Is there a complete gap above band 2 of an orthorhombic lattice with space group P2₁2₁2?

An atom in the infinite continuum has H = −∇² + V with

V = cos z − 1.5 cos x cos y + cos x sin z + 2.5 sin x sin y sin z.

The coordinates are the phases bᵢ·r of the cell's reciprocal basis, so ∇² = ∂x² + 1.5∂y² + 2∂z², with energies in units of ħ²b₁²/2m. Reciprocal vectors G = (h, j, l) have integer entries, and |G|² = h² + 1.5j² + 2l². Bound Δ = min E₃(k) − max E₂(k), over the whole Brillouin zone of the primitive cell.

Bounds are rounded outwards (lower ones down, upper ones up), and squared distances are rounded up. Percentages and bounds on Δ come from the printed numbers, unless marked “before rounding” or “by slope”.

Term by term V ≥ −(1×1 + 1.5×1 + 1×1 + 2.5×1) = −6, and subdividing the cell proves V ≥ v = −3.

Symmetry and time reversal leave 1/8 of the zone, a polyhedron with corners Γ = (0, 0, 0), X = (1/2, 0, 0), Y = (0, 1/2, 0), Z = (0, 0, 1/2), S = (1/2, 1/2, 0), U = (1/2, 0, 1/2), T = (0, 1/2, 1/2) and R = (1/2, 1/2, 1/2), where |k|² ≤ 9/8. Plane waves up to a cutoff give upper bounds. On the rest H(k) ≥ d(G) = (|G| − |k|max)² − 3. If every d exceeds 0.9, subtracting Σ V|G⟩⟨G|V/(d − 0.9) over them (Schur) gives a lower matrix, whose levels below 0.9 are lower bounds at every k. Where a coarse search puts the edges, the two matrices give:

G² up to | waves | least d | E₂ at Z | E₃ at S
4.5 | 29 | (√5.5 − 1.06)² − 3 ≈ −1.3 | ≤ 0.135, no lower bound | ≤ 0.466, no lower bound
9 | 71 | (√9.5 − 1.06)² − 3 ≈ 1.1 | [−2.479, 0.021] | [−0.731, 0.327]
15.5 | 149 | (√16 − 1.06)² − 3 ≈ 5.6 | [−0.0127, −0.0088] | [0.3074, 0.3119]
23.5 | 273 | (√24 − 1.06)² − 3 ≈ 11.7 | [−0.01062, −0.01049] | [0.31002, 0.31018]

With 273 waves, the symmetry points and corners (not all listed) show that Δ ≤ 0.311 + 0.011 = 0.322:

k | levels for V = 0 | lower bands, roughly | E₂ | E₃
Γ | 0, 1 (×2) | −0.66 | [−0.039, −0.037] | [0.374, 0.375]
X | 1/4 (×2), 7/4 (×4) | −0.45 | [−0.454, −0.453] | [0.795, 0.796]
Y | 3/8 (×2), 11/8 (×4) | −0.38 | [−0.381, −0.380] | [0.584, 0.585]
Z | 1/2 (×2), 3/2 (×4) | −0.50 | [−0.011, −0.010] | [0.498, 0.499]
S | 5/8 (×4) | −0.34 | [−0.336, −0.335] | [0.310, 0.311]

In between, use that H(k) − |k|² is affine in k. Cut the domain into six cells and freeze the two lowest states of each centre. Their top Ritz value is at least E₂ and convex in k, so the corners prove E₂ ≤ 0.407:

corners | top Ritz value there
Γ, Z, T, R | 0.407, 0.228, 0.029, 0.093
Γ, Z, U, R | 0.359, 0.202, −0.160, 0.107
Γ, Y, T, R | 0.381, −0.218, −0.026, 0.143
Γ, Y, S, R | 0.272, −0.189, −0.188, 0.197
Γ, X, U, R | 0.217, −0.324, −0.122, 0.176
Γ, X, S, R | 0.166, −0.315, −0.168, 0.217

For E₃, cut the domain afresh, and in each cell add to the lower matrix a large multiple of the projector on the centre's two lowest states. That has rank two, so the least eigenvalue μ is still at most E₃. For any point c, μ − |k − c|² is concave in k, so its least value at the corners bounds the whole cell. With rounded entries this gives E₃ ≥ −0.051:

corners | μ there | c | squared distance to c | least difference
Γ, Z, T, R | 0.337, 0.439, 0.339, 0.226 | (0.27, 0.27, 0.27) | 0.329, 0.289, 0.259, 0.239 | −0.013
Γ, Z, U, R | 0.274, 0.366, 0.462, 0.219 | (0.26, 0.26, 0.26) | 0.305, 0.285, 0.275, 0.260 | −0.041
Γ, Y, T, R | 0.341, 0.530, 0.365, 0.255 | (0.27, 0.27, 0.27) | 0.329, 0.299, 0.259, 0.239 | 0.012
Γ, Y, S, R | 0.301, 0.473, 0.188, 0.277 | (0.3, 0.3, 0.21) | 0.314, 0.239, 0.189, 0.269 | −0.013
Γ, X, U, R | 0.231, 0.757, 0.431, 0.233 | (0.25, 0.25, 0.25) | 0.282, 0.282, 0.282, 0.282 | −0.051
Γ, X, S, R | 0.241, 0.726, 0.174, 0.261 | (0.28, 0.28, 0.21) | 0.285, 0.255, 0.210, 0.290 | −0.044

Conversely, E₂ ≥ −0.00471 at (0, 0, 11/32), found by the bisection below, and E₃ ≤ 0.31018 at S, so Δ ≤ 0.31489. The slack is the distance to that, as a share of its size. Now bisect the worst cell repeatedly, each half keeping its parent's bound if that is better. Here the corner values and distances aren't rounded. For comparison, the last column uses only that √(E + 3) has slope at most 1 in k, with at least as many cells.

cells | max E₂ ≤ | min E₃ ≥ | Δ ≥ | slack | time | Δ ≥, by slope
6 + 6 | 0.407 | −0.050 | −0.457 | 245% | 0.9 s | −3.923
8 + 8 | 0.359 | −0.035 | −0.394 | 225% | 1.5 s | −3.595
40 + 40 | 0.089 | 0.234 | 0.145 | 54% | 9.7 s | −1.735
200 + 200 | 0.0013 | 0.3095 | 0.3082 | 2.1% | 44 s | −0.811
800 + 200 | −0.00459 | 0.30958 | 0.31417 | 0.23% | 67 s | −0.333

So 0.31417 ≤ Δ ≤ 0.31489, and the gap is complete. Before rounding, the cutoff's uncertainty in the two levels behind the upper bound makes up 34% of this interval. Discarding the cells whose bounds rule them out puts the maximum within 0.24 of (0, 0, 11/32) and the minimum within 0.22 of S, up to symmetry, so the gap is indirect. The symmetry points and corners alone overestimate Δ by at least 0.31 + 0.01 − 0.3149 = 0.0051.

The same proof at other depths gives:

V scaled by | max E₂ | min E₃ | Δ
0.25 | [0.971, 0.997] | [0.671, 0.675] | [−0.326, −0.296]
0.5 | [0.708, 0.718] | [0.633, 0.634] | [−0.085, −0.074]
0.75 | [0.375, 0.381] | [0.508, 0.509] | [0.127, 0.134]
1 | [−0.00471, −0.00459] | [0.30958, 0.31018] | [0.31417, 0.31489]

The gap opens between 0.5 and 0.75 times this depth.